Ground-space overlaps and the gap of an AKLT chain with biaxial anisotropy

On an infinite chain with the Cartesian spin-1 states |x⟩, |y⟩, |z⟩, Ω has amplitudes ⋯A(s₁)A(s₂)⋯, where
A(x) = [[0,1], [1,0]]
A(y) = [[0,2], [−2,0]]
A(z) = [[5,0], [0,−5]]
In H = Σhᵢ, each h projects 2 adjacent sites on the kernel of their density matrix in Ω. Bound the bulk gap Δ.

All bounds are rounded outwards (lower ones down, upper ones up). Percentages come from the printed bounds.

The entries of A(s₁)A(s₂) give the 2-site states that occur in Ω:
(1,1): |xx⟩ − 2|xy⟩ + 2|yx⟩ − 4|yy⟩ + 25|zz⟩
(1,2): −5|xz⟩ − 10|yz⟩ + 5|zx⟩ + 10|zy⟩
(2,1): 5|xz⟩ − 10|yz⟩ − 5|zx⟩ + 10|zy⟩
(2,2): |xx⟩ + 2|xy⟩ − 2|yx⟩ − 4|yy⟩ + 25|zz⟩
They span 4 of 9 dimensions. Products of length 2 span all 2×2 matrices and 3 sites have exactly 4 zero-energy states. So on any longer stretch those differ only by their end indices, and Ω is the infinite chain's only one.

Lower bounds. Let εₘ be the least nonzero level of m consecutive terms with open ends. Terms more than 1 apart commute, so their products are ≥ 0, and ‖h‖ ≤ 1. Squaring the block and adding its translates, as Knabe did, then gives Δ ≥ (mεₘ − 1)/(m − 1), which no length below makes positive. A semidefinite program also finds a γ for which H² − γH splits into positive m-term pieces and positive distant products, so Δ ≥ γ.
m | largest matrix | εₘ ≥ | unknowns in the program | γ | seconds
2 | 7 | 1/2 | 6 | none | 0.01
3 | 21 | 0.2936 | 78 | 0.00105 | 0.05
4 | 61 | 0.1922 | 780 | 0.00156 | 0.5
5 | 183 | 0.1355 | 7260 | 0.00184 | 63
6 | 547 | 0.1008 | – | not run | 1

The transfer map E(X) = ΣA(s)XA(s)ᵀ is [[25,5], [5,25]] on X₁₁,X₂₂ and [[−25,−3], [−3,−25]] on X₁₂,X₂₁. From (x + 28)(x + 22)(x − 20)(x − 30) = 0 its top eigenvalue is λ = 30, with left eigenvector L = diag(1, 1) and right R = diag(1, 1). The next in modulus is −28, so the correlation length is 14.5.

Inner products of n-site ground states are entries of Eⁿ, here block by block:
E²: [[650,250], [250,650]]; [[634,150], [150,634]]
E³: [[17500,9500], [9500,17500]]; [[−16300,−5652], [−5652,−16300]]
They fix δ = ‖G_XY G_YZ − G_XYZ‖, where G projects on the zero-energy states of adjacent stretches X, Y, Z. Following Fannes, Nachtergaele and Werner, cover the chain by blocks XY of m terms, s = |X| = |Z| sites apart. Each is at least εₘ(1 − G), and those projectors add up to an operator with gap at least 1 − 2δ. Averaging over the s placements gives Δ ≥ (s/m)εₘ(1 − 2δ):
2+1+2 sites: δ ≤ 0.665, no bound
2+2+2 sites: δ ≤ 0.497, Δ ≥ (2/3)·0.2936·0.006 ≥ 0.00117
3+2+3 sites: δ ≤ 0.594, no bound
3+3+3 sites: δ ≤ 0.491, Δ ≥ (3/5)·0.1355·0.018 ≥ 0.00146
4+3+4 sites: δ ≤ 0.558, no bound
Nachtergaele's martingale method instead sorts an excitation by the leftmost site Z at which it leaves the ground space. If YZ has n sites and m terms, X is infinite and δ√n < 1, then Δ ≥ εₘ(1 − δ√n)²/m:
∞+2+1 sites: δ ≤ 0.538, δ√3 ≤ 0.932, Δ ≥ 1/2·0.068²/2 ≥ 0.00115
∞+3+1 sites: δ ≤ 0.449, δ√4 ≤ 0.898, Δ ≥ 0.2936·0.102²/3 ≥ 0.00101
∞+4+1 sites: δ ≤ 0.386, δ√5 ≤ 0.864, Δ ≥ 0.1922·0.136²/4 ≥ 0.000888
∞+5+1 sites: δ ≤ 0.339, δ√6 ≤ 0.831, Δ ≥ 0.1355·0.169²/5 ≥ 0.000774
∞+6+1 sites: δ ≤ 0.302, δ√7 ≤ 0.8, Δ ≥ 0.1008·0.2²/6 ≥ 0.000672

One site has density matrix [[1,0,0], [0,4,0], [0,0,25]]/30. A single mode Σₓe^(ikx)(Oₓ − ⟨O⟩)Ω is orthogonal to Ω, so Δ is at most its energy f/S, where f and S are the Fourier sums over all x of ⟨O₀†HOₓ⟩ and of the connected Cₓ = ⟨O₀†Oₓ⟩. Leaving out each O that repeats a bound:
O | ⟨O⟩ | C₀, C₁, C₂ | f | k | S | Δ ≤
|x⟩⟨x| | 1/30 | 29/900, 0, 0 | 199/5778 − 0.0300 cos k | 0 | 29/900 | 0.138
|x⟩⟨y| | 0 | 2/15, −1/225, −2/675 | 398/2889 − (7382/72225) cos k | 0 | 8/75 | 1/3
|x⟩⟨z| | 0 | 5/6, −1/36, 11/540 | 4975/5778 + (1525/2889) cos k | π | 25/24 | 308/963
|y⟩⟨y| | 2/15 | 26/225, 0, 0 | 434/2889 − 0.08089 cos k | 0 | 26/225 | 0.601
|y⟩⟨z| | 0 | 5/6, −1/9, 14/135 | 5425/5778 + (1300/2889) cos k | π | 25/6 | 113/963
|z⟩⟨x| | 0 | 1/30, −1/36, 11/540 | 0.00703 − 0.00480 cos k | π | 29/120 | 0.0490
|z⟩⟨y| | 0 | 2/15, −1/9, 14/135 | 0.0281 + 0.00745 cos k | π | 52/15 | 0.00596
|z⟩⟨z| | 5/6 | 5/36, 0, 0 | 1015/5778 − (295/2889) cos k | 0 | 5/36 | 170/321
Optimizing a plane wave of one tensor that replaces the A's on 1, 2, 3, 4, 5 sites (8, 24, 72, 216, 648 parameters, 3 s) gives Δ ≤ 0.00238, 0.00238, 0.00238, 0.00238, 0.00238 at k = π.

So 0.00184 ≤ Δ ≤ 0.00238, a width of 23% of the upper bound. Overlapping blocks reach 61% of the upper bound, and the martingale method 48%.